Exactly solvable pieces for the spin-5/2 Heisenberg model on the J₁–J₂ square lattice, J = (1, −2/3)

Spins 5/2 sit on the infinite J₁–J₂ square lattice. Its 2D cell has one site (A), and A(1,0) is A shifted by (1,0) cells. Each cell's four bonds form two symmetry classes:
class 1, J₁ = 1: A–A(1,0), A–A(0,1) (first neighbours, making a connected net)
class 2, J₂ = −2/3: A–A(1,1), A–A(1,−1) (second neighbours, making separate nets)
H = Σ J Sᵢ·Sⱼ counts each bond once, with ħ = 1. Bound the ground-state energy per site, e.

Decimal bounds are rounded outwards (lower ones down, upper ones up). Gaps and percentages come from the printed numbers.

Let cₖ be the mean of ⟨S·S⟩ over class k. The classes have 2 and 2 bonds per site, so e = 2c₁ − (4/3)c₂. An operator inequality on a small piece, averaged over its symmetry copies, constrains c₁ and c₂ in any state. Minimizing e under such constraints gives a lower bound. A piece's sites are numbered as listed, and a sum of spins shares its letter with its quantum number.

Single bonds allow −35/4 ≤ c₁, c₂ ≤ 25/4, so e ≥ −155/6, with the optimum c = (−35/4, 25/4).

Stars.
(a) On the four-arm star {A, A(1,0), A(−1,0), A(0,1), A(0,−1)}, K = S₂+S₃+S₄+S₅ and T = S₁+K give S₁·K = (1/2)T(T+1) − (1/2)K(K+1) − 35/8, with minimum −55/2 at (K, T) = (10, 15/2) (next −25 at (9, 13/2), then −45/2 at (8, 11/2)). Its four bonds of class 1 give 4c₁ ≥ −55/2, which the last optimum's −35 violates.
By c₂ ≤ 25/4 and (a), e = (4/3)(−c₂) + (1/2)(4c₁) ≥ −25/3 − 55/4 = −265/12, now at c = (−55/8, 25/4).

Simplices.
(b) On the tetrahedron {A, A(1,0), A(0,−1), A(1,−1)}, T = S₁+S₂+S₃+S₄ gives S₁·S₂ + S₁·S₃ + S₁·S₄ + S₂·S₃ + S₂·S₄ + S₃·S₄ = (1/2)T(T+1) − 35/2, with minimum −35/2 at T = 0 (next −33/2 at 1, then −29/2 at 2). Its bonds 1–2, 1–3, 2–4, 3–4 (class 1) and 1–4, 2–3 (class 2) give 4c₁ + 2c₂ ≥ −35/2, which the last optimum's −15 satisfies.
They gain nothing, as c = (−55/8, 25/4) still satisfies the one inequality kept for these pieces.

Complete multipartite pieces.
(c) On the square {A, A(1,1), A(1,0), A(0,1)} (opposite corners first), K = S₁+S₂, L = S₃+S₄ and T = K+L give K·L = (1/2)T(T+1) − (1/2)L(L+1) − (1/2)K(K+1), with minimum −30 at (K, L, T) = (5, 5, 0) (next −29 at (5, 5, 1)). Its four bonds of class 1 give 4c₁ ≥ −30, which the last optimum's −55/2 satisfies.
They gain nothing, as c = (−55/8, 25/4) still satisfies all 4 inequalities kept for these pieces. The others aren't listed here.

Pieces with weighted inner bonds gain nothing, as c = (−55/8, 25/4) still satisfies all 258 inequalities kept for these pieces, which aren't listed here.

Trial states give upper bounds.
Put A up, reversing with each step along the first or second axis. Then 2 of 2 and 0 of 2 bonds are antiparallel, so c = (−25/4, 25/4) and e ≤ −125/6 < −20.8333.
On each antiparallel bond, with i up and j down, now apply exp(−2iθ SˣᵢSʸⱼ), and write s = sin θ, u = cos θ. These gates commute, and a partner of spin S shortens a site's mean spin by u^(2S). Summing 2S over a site's partners gives m = 20. With g = uᵐ⁻¹, a gated bond's ⟨S·S⟩ is multiplied by gᵢgⱼ + s(gᵢ + gⱼ), and any other's by u^(2S) for each partner that its ends don't share:
  c₁ = −(25/4)u³⁸ − (25/2)su¹⁹
  c₂ = (25/4)u²⁰
At s = 0.04, c ≈ (−6.55516, 6.15072) and e ≤ −21.3112.

Each row keeps the pieces above it, except in the last column. Gaps run from the exact fractions above to the −21.3112 of the gated state, relative to its magnitude.
pieces added | inequalities kept for these pieces (the strongest for each left side) | e ≥ | gap | e ≥ from these and single bonds
single bonds | 4 | −25.8334 | 21% | −25.8334
stars | 7 | −22.0834 | 3.6% | −22.0834
simplices | 1 | −22.0834 | 3.6% | −23.3334
complete multipartite pieces | 4 | −22.0834 | 3.6% | −23.3334
pieces with weighted inner bonds | 258 | −22.0834 | 3.6% | −22.0834
The last column also rests on:
  8c₁ + 2c₂ ≥ −85/2, from weights 2 (1–2, 1–3, 1–4, 1–5) and 1 (2–3, 4–5) on the bow tie {A, A(1,0), A(0,−1), A(−1,0), A(0,1)}
  for simplices, e = (7/3)(−c₂) + (1/2)(4c₁ + 2c₂) ≥ −175/12 − 35/4 = −70/3
  for complete multipartite pieces, e = (4/3)(−c₂) + (1/2)(4c₁) ≥ −25/3 − 15 = −70/3
  for pieces with weighted inner bonds, e = (11/6)(−c₂) + (1/4)(8c₁ + 2c₂) ≥ −275/24 − 85/8 = −265/12
Of the inequalities kept in all rows together, 266 aren't printed above, as no bound in the table needs them.

So −22.0834 ≤ e ≤ −21.3112. The gated state leaves slack 0.0993 in c₂ ≤ 25/4 and 1.2794 in (a). Multiplied by 4/3 and 1/2, that is 17% and 83% of the gap of 0.7722. With e ≤ −21.3112, single bonds and the lettered inequalities force −6.875 ≤ c₁ ≤ −6.488; c₂ ≥ 5.670. Separable pairs have c₁ ≥ −25/4, so there are entangled bonds in class 1.